Two-electron density-matrix bounds for H₂CP⁻ with C–H at 1.6 Å, (10e, 9o)

The model geometry is planar C2v, with these bond lengths in Å: C–P 1.68; each C–H 1.12. Angle: H1–C–H2 110°. From there C–H1 and C–H2 are set to 1.6 Å, the pieces moving rigidly. H is the Coulomb Hamiltonian of 10 electrons in the 9 natural orbitals of a ¹A₁ CASSCF/cc-pVDZ solution, with 7 inner orbitals (5 a₁, 1 b₁, 1 b₂) kept full. This finite model is defined by its integrals in double precision, and its lower bounds say nothing about the continuum.

Orbitals (C2v labels; main atomic weights):
1 (b₂): mixed; P 3p 82%, C 2p 16%
2 (a₁): σ(C–P); C 2s 47%, P 3p 42%
3 (a₁): σ(C–H); H 1s 43%, C 2p 40%
4 (b₁): π(C–P); C 2p 52%, P 3p 47%
5 (b₂): σ(C–H); H 1s 68%, C 2p 28%
6 (a₁): σ*(C–H); H 1s 55%, C 2s 22%
7 (b₁): π*(C–P); P 3p 51%, C 2p 47%
8 (b₂): σ*(C–H); C 2p 56%, H 1s 31%
9 (a₁): σ*(C–P); P 3p 45%, C 2p 26%

The determinant Φ with occupations |222220000⟩ lies at −379.5508 hartree. E is H's lowest singlet eigenvalue, in millihartree (mEh) from there, and −E will be called the correlation energy. How closely does each positivity condition bound E, and what does it forbid?

Energy bounds are rounded outwards (lower ones down, upper ones up). The gaps and percentages that follow come from the printed numbers, and are rounded down where marked ≥.

⟨H⟩ is linear in the one- and two-electron density matrices (the moments), so its minimum under conditions that every state obeys is a lower bound, here certified in interval arithmetic. The minimizing moments are called the optimum. With annihilators a, occupations n = a†a and their total N, ⟨B†B⟩ ≥ 0 for any linear combination B of monomials aa (D), a†a† (Q) or a†a (G). For aaa (T1) or a†aa (T2), the three-electron terms cancel in ⟨B†B + BB†⟩ ≥ 0. The moments are spin-invariant, and obey the sum rules ⟨X(N − 10)⟩ = ⟨XS_z⟩ = 0 for X = 1 or a†a. So the 10 electrons form 15 singlet and 30 triplet pairs, and the 8 holes 10 and 18. The 534 distinct moments fill blocks of these sizes.
operators | A₁ | A₂ | B₁ | B₂
D, Q, spin 0 | 19 | 6 | 8 | 12
D, Q, spin 1 | 10 | 6 | 8 | 12
G, spin 0 | 29 | 12 | 16 | 24
G, spin 1 | 29 | 12 | 16 | 24
T1, spin 1/2 | 72 | 48 | 52 | 68
T1, spin 3/2 | 20 | 24 | 18 | 22
T2, spin 1/2 | 220 | 144 | 158 | 207
T2, spin 3/2 | 92 | 72 | 70 | 90

H couples Φ by V = 125 mEh to a function with occupations |222020200⟩ that lies Δ = 503 above it, so those two alone reach about Δ/2 − √(V² + Δ²/4) = −29. Full CI (1,408 ¹A₁ functions) gives a state Ψ with the leading weights |222220000⟩ 0.856, |222020200⟩ 0.027, |221211010⟩ 0.025, |222202000⟩ 0.022, |220222000⟩ 0.010, |122120110⟩ 0.0096 and occupations 1.976, 1.971, 1.933, 1.907, 1.906, 0.114, 0.095, 0.070, 0.028. Ψ proves E ≤ −148.729 and is numerically exact, so a lower bound's gap to that is its own slack. Among cheaper upper bounds, CISD (73 functions) gives −131.8, CISDT (289 functions) gives −134.9 and CISDTQ (737 functions) gives −147.67.

In the ladder, Pauli caps each spin orbital at one electron. An eigenvalue is the least value of a condition's mean square over B with coefficients of norm 1, and the last column has those below −10⁻⁵ of the next two conditions, at each optimum.
conditions | E ≥ | gap | gap over −E | seconds | eigenvalues
D | −4794 | 4645.271 | 3123% | 0.3 | Q −3.4, G −17
D+Pauli | −3841 | 3692.271 | 2483% | 0.3 | Q −1.0, G −7.0
DQ | −1146 | 997.271 | 671% | 0.3 | G −2.7, T1 −0.49
DG | −195.4 | 46.671 | 31% | 0.5 | Q −0.10, T1 −0.094
DQG | −177.1 | 28.371 | 19% | 0.6 | T1 −0.021, T2 −0.026
DQG+T1 | −160.42 | 11.691 | 7.9% | 1.4 | T2 −0.0079
DQG+T2 | −150.295 | 1.566 | 1.1% | 7.2 | T1 −0.00033
DQG+T1+T2 | −150.256 | 1.527 | 1.0% | 7.7 | –

D alone lets orbital 3 [σ(C–H)] hold 4.34 electrons, and Pauli closes 21% of the D gap.

The D+Pauli optimum violates Q, for example on orbital 1 [mixed]. For B = a†₁↑a†₁↓, B†B = (1−n₁↑)(1−n₁↓) = 1 − n₁↑ − n₁↓ + n₁↑n₁↓ has the mean 0.003 in Ψ, but −0.983 in that optimum. In all, Q closes 73% of the D+Pauli gap. Imposing this inequality alone gives E ≥ −3801, or 1.5% of the gain from Q.

The DQ optimum violates G, for example on orbitals 4 [π(C–P)] and 7 [π*(C–P)]. For B = a†₄↑a₇↑, B†B = (1−n₄↑)n₇↑ = n₇↑ − n₄↑n₇↑ has the mean 0.043 in Ψ, but −0.807 in that optimum. In all, G closes 97% of the DQ gap. Imposing this inequality alone gives E ≥ −1127, or 2.0% of the gain from G. All of G on these 2 orbitals gives E ≥ −1119, or 2.8% of that gain.

The DG optimum violates Q, for example on orbitals 3, 5 [σ(C–H)] and 6, 8 [σ*(C–H)]. Take B₁ = a†₅↑a†₈↓ and B₂ = a†₃↑a†₆↓.
rounded mean of | Ψ | DG
B₁†B₁ = (1−n₅↑)(1−n₈↓) = 1 − n₅↑ − n₈↓ + n₅↑n₈↓ | 0.033 | 0.033
B₂†B₂ = (1−n₃↑)(1−n₆↓) = 1 − n₃↑ − n₆↓ + n₃↑n₆↓ | 0.014 | −0.004
B₁†B₂ = a₈↓a₅↑a†₃↑a†₆↓ = a†₃↑a†₆↓a₈↓a₅↑ | 0.016 | 0.023
The last column's −0.004 for B₂ is already impossible, and the cross term makes it worse. For B = B₁ − 2B₂, ⟨B†B⟩ = 0.033 − 4×0.004 − 4×0.023 = −0.075, against 0.025 in Ψ. In all, Q closes 39% of the DG gap. Imposing this 2×2 block alone gives E ≥ −194.6, or 4.4% of the gain from Q. All of Q on these 4 orbitals gives E ≥ −191.7, or 20% of that gain.

The DQG optimum violates T1, for example on orbitals 1 [mixed], 3, 5 [σ(C–H)] and 6, 8 [σ*(C–H)]. Take B₁ = a₆↑a₃↓a₁↑ and B₂ = a₈↑a₅↓a₁↑ (braces are anticommutators).
rounded mean of | Ψ | DQG
{B₁†, B₁} = n₁↑n₃↓n₆↑ + (1−n₁↑)(1−n₃↓)(1−n₆↑) = 1 − n₁↑ − n₃↓ − n₆↑ + n₁↑n₃↓ + n₁↑n₆↑ + n₃↓n₆↑ | 0.037 | 0.044
{B₂†, B₂} = n₁↑n₅↓n₈↑ + (1−n₁↑)(1−n₅↓)(1−n₈↑) | 0.012 | 0.001
{B₁†, B₂} = [n₁↑ + (1−n₁↑)]a†₃↓a†₆↑a₈↑a₅↓ = a†₃↓a†₆↑a₈↑a₅↓ | 0.016 | 0.018
In the last column the cross term's size exceeds the Cauchy–Schwarz limit √(0.044×0.001) = 0.007. For B = B₁ − 2B₂, ⟨B†B + BB†⟩ = 0.044 + 4×0.001 − 4×0.018 = −0.024, against 0.021 in Ψ. In all, T1 closes 59% of the DQG gap. Imposing this 2×2 block alone gives E ≥ −176.9, or 1.2% of the gain from T1. All of T1 on these 5 orbitals gives E ≥ −175.5, or 9.6% of that gain.

The DQG optimum violates T2, for example on orbitals 1 [mixed] and 6, 8 [σ*(C–H)]. Take B₁ = a†₈↓a₆↑a₁↑ and B₂ = a†₆↓a₈↑a₁↑.
rounded mean of | Ψ | DQG
{B₁†, B₁} = n₁↑n₆↑(1−n₈↓) + (1−n₁↑)(1−n₆↑)n₈↓ = n₈↓ + n₁↑n₆↑ − n₁↑n₈↓ − n₆↑n₈↓ | 0.043 | 0.053
{B₂†, B₂} = n₁↑(1−n₆↓)n₈↑ + (1−n₁↑)n₆↓(1−n₈↑) | 0.011 | −0.001
{B₁†, B₂} = −[n₁↑ + (1−n₁↑)]a†₆↑a†₆↓a₈↓a₈↑ = −a†₆↑a†₆↓a₈↓a₈↑ | −0.015 | −0.020
The last column's −0.001 for B₂ is already impossible, and the cross term makes it worse. For B = B₁ + 2B₂, ⟨B†B + BB†⟩ = 0.053 − 4×0.001 − 4×0.020 = −0.031, against 0.027 in Ψ. In all, T2 closes 94% of the DQG gap. Imposing this 2×2 block alone gains next to nothing. All of T2 on these 3 orbitals gives E ≥ −176.9, or 0.7% of the gain from T2.

The DQG+T1 optimum violates T2, for example on orbitals 4 [π(C–P)], 6 [σ*(C–H)], 7 [π*(C–P)], 8 [σ*(C–H)] and 9 [σ*(C–P)]. Take B₁ = a†₈↓a₈↑a₇↑, B₂ = a†₆↓a₇↑a₆↑, B₃ = a†₄↓a₇↑a₄↑ and B₄ = a†₉↓a₉↑a₇↑.
rounded mean of | Ψ | DQG+T1
{B₁†, B₁} = n₇↑n₈↑(1−n₈↓) + (1−n₇↑)(1−n₈↑)n₈↓ = n₈↓ + n₇↑n₈↑ − n₇↑n₈↓ − n₈↑n₈↓ | 0.02016 | 0.01665
{B₂†, B₂} = n₆↑(1−n₆↓)n₇↑ + (1−n₆↑)n₆↓(1−n₇↑) | 0.01544 | 0.01362
{B₃†, B₃} = n₄↑(1−n₄↓)n₇↑ + (1−n₄↑)n₄↓(1−n₇↑) | 0.00532 | 0.00602
{B₄†, B₄} = n₇↑n₉↑(1−n₉↓) + (1−n₇↑)(1−n₉↑)n₉↓ | 0.00643 | 0.00572
{B₁†, B₂} = −[n₇↑ + (1−n₇↑)]a†₆↓a†₈↑a₈↓a₆↑ = −a†₆↓a†₈↑a₈↓a₆↑ | 0.01289 | 0.01176
{B₁†, B₃} = −[n₇↑ + (1−n₇↑)]a†₄↓a†₈↑a₈↓a₄↑ = −a†₄↓a†₈↑a₈↓a₄↑ | −0.00124 | −0.00369
{B₁†, B₄} = [n₇↑ + (1−n₇↑)]a†₈↑a†₉↓a₉↑a₈↓ = a†₈↑a†₉↓a₉↑a₈↓ | −0.00083 | −0.00131
{B₂†, B₃} = [n₇↑ + (1−n₇↑)]a†₄↓a†₆↑a₆↓a₄↑ = a†₄↓a†₆↑a₆↓a₄↑ | 0.00072 | 0.00149
{B₂†, B₄} = −[n₇↑ + (1−n₇↑)]a†₆↑a†₉↓a₉↑a₆↓ = −a†₆↑a†₉↓a₉↑a₆↓ | 0.00041 | 0.00125
{B₃†, B₄} = −[n₇↑ + (1−n₇↑)]a†₄↑a†₉↓a₉↑a₄↓ = −a†₄↑a†₉↓a₉↑a₄↓ | −0.00144 | −0.00236
For B = B₁ − B₂ + B₃ + B₄, the last column gives ⟨B†B + BB†⟩ = 0.01665 + 0.01362 + 0.00602 + 0.00572 − 2×0.01176 − 2×0.00369 − 2×0.00131 − 2×0.00149 − 2×0.00125 − 2×0.00236 = −0.00171, against 0.01229 in Ψ. In all, T2 closes 87% of the DQG+T1 gap. Imposing this 4×4 block alone gains next to nothing. All of T2 on these 5 orbitals gives E ≥ −160.40, or 0.2% of the gain from T2.

The optima's moments, here and above, are uncertified. In this selection, n with no arrow counts both spins, and S is an orbital's spin.
rounded mean of | Ψ | DQG+T1+T2 | DQG+T1 | DQG | DQ
n₁ | 1.976 | 1.973 | 1.958 | 1.950 | 1.101
n₂ | 1.971 | 1.970 | 1.967 | 1.957 | 1.154
n₃ | 1.933 | 1.931 | 1.929 | 1.923 | 1.493
n₄ | 1.907 | 1.904 | 1.894 | 1.885 | 1.092
n₅ | 1.906 | 1.904 | 1.893 | 1.884 | 1.198
n₆ | 0.114 | 0.118 | 0.136 | 0.143 | 1.123
n₇ | 0.095 | 0.098 | 0.115 | 0.138 | 1.007
n₈ | 0.070 | 0.072 | 0.076 | 0.081 | 0.955
n₉ | 0.028 | 0.029 | 0.033 | 0.040 | 0.876
a†₇↑a†₇↓a₄↓a₄↑ | −0.168 | −0.169 | −0.174 | −0.175 | −0.171
a†₆↑a†₆↓a₅↓a₅↑ | −0.147 | −0.148 | −0.155 | −0.172 | −0.049
a†₆↑a†₆↓a₃↓a₃↑ | −0.104 | −0.104 | −0.108 | −0.109 | 0.079
S₆·S₈ | −0.019 | −0.020 | −0.018 | −0.018 | 0.063
S₃·S₅ | −0.019 | −0.019 | −0.021 | −0.021 | −0.072

So −150.256 ≤ E ≤ −148.729. CISD provably holds at least 131.8/177.1 ≥ 74.4% of the correlation energy by DQG, and 131.8/150.256 ≥ 87.7% by DQG+T1+T2.